Frustrating spins 5/2 on a triangle with a dangling site

All 4 sites have spin s = 5/2. H = Σ J Sᵢ·Sⱼ over 4 bonds:
J = 2 on 1–3
J = 1 on 2–3, 3–4
J = x on 1–2
As x rises from 0, bound the first point x* at which the ground state's total spin changes.

Bounds are rounded outwards (lower ones down, upper ones up), and the intercepts and slopes of the states' lines are rounded up. Percentages come from the printed bounds.

Write H = A + xB. For x ≤ 0, Lieb–Mattis applies to the sublattices {1,2,4} and {3}, of spins 3×5/2 = 15/2 and 5/2, so S = 5. Let E be the lowest energy with S = 5, and F that of the other 10 sectors. Certified diagonalization (<0.1 s) gives, at x = 0:
S | multiplets | energy ≥ | slope ⟨B⟩ ≤
1 | 15 | −19.433 | 1.194
2 | 21 | −21.626 | 2.416
3 | 24 | −23.916 | 3.651
4 | 24 | −26.260 | 4.893
5 | 21 | −28.637 | 6.139
6 | 15 | −20.913 | 6.035
7 | 10 | −11.770 | 5.962
8 | 6 | −1.130 | 5.953
The 3 sectors left out have energy ≥ −17.501.

Split B into solvable pieces:
  S₁·S₂ ≥ −(5/2)×(5/2 + 1) = −8.75
So B ≥ −8.75. By Weyl, F ≥ −26.26 − 8.75x while E's state at x = 0 gives E ≤ −28.636 + 6.139x, so x* ≥ 2.376/14.889 ≥ 0.159.

E and F are concave, so they lie above their chords and below their states' lines ⟨A⟩ + x⟨B⟩. The spin holds while one of E's lines is under F's chords, and has changed once one of F's lines is under E's chords. A coarse scan first finds the spin changed at x = 1, so start there.
x = 1: E ≥ −22.617 with line −28.383 + 5.768x, and F ≥ −24.883 (S = 3) with line −21.911 − 2.97x.
  −28.636 + 6.139x minus F's chord is −2.376 at 0 and 2.386 at 1, so x* ≥ 1×2.376/4.762 ≥ 0.49.
  −21.911 − 2.97x minus E's chord is 6.726 at 0 and −2.264 at 1, so x* ≤ 1×6.726/8.99 ≤ 0.75.
x = 0.6: E ≥ −24.983 with line −28.593 + 6.018x, and F ≥ −24.638 (S = 4) with line −25.398 + 1.27x.
  [0, 0.6] is safe: at worst, at 0.6, −24.982 < −24.638.
  −28.593 + 6.018x minus F's chord is −0.3442 at 0.6 and 2.308 at 1, so x* ≥ 0.6 + 0.4×0.3442/2.6522 ≥ 0.651.
  −25.398 + 1.27x minus E's chord is 0.347 at 0.6 and −1.511 at 1, so x* ≤ 0.6 + 0.4×0.347/1.858 ≤ 0.675.
x = 0.69: E ≥ −24.4428 with line −28.5702 + 5.982x, and F ≥ −24.53 (S = 4) with line −25.2998 + 1.1158x.
  −28.5702 + 5.982x minus F's chord is −0.343 at 0.6 and 0.08738 at 0.69, so x* ≥ 0.6 + 0.09×0.343/0.43038 ≥ 0.6717.
  −25.2998 + 1.1158x minus E's chord is 0.35268 at 0.6 and −0.087098 at 0.69, so x* ≤ 0.6 + 0.09×0.35268/0.439778 ≤ 0.6722.

So 0.6717 ≤ x* ≤ 0.6722. The width is 0.074% of the lower end, and Weyl's bound reached 24% of that end. Classical spins start to cant near 0.667. Further diagonalization finds a ground state with S = 4 at x = 0.674; S = 3 at x = 1; S = 1 at x = 1.5; S = 0 at x = 2, 3, 5 and 10.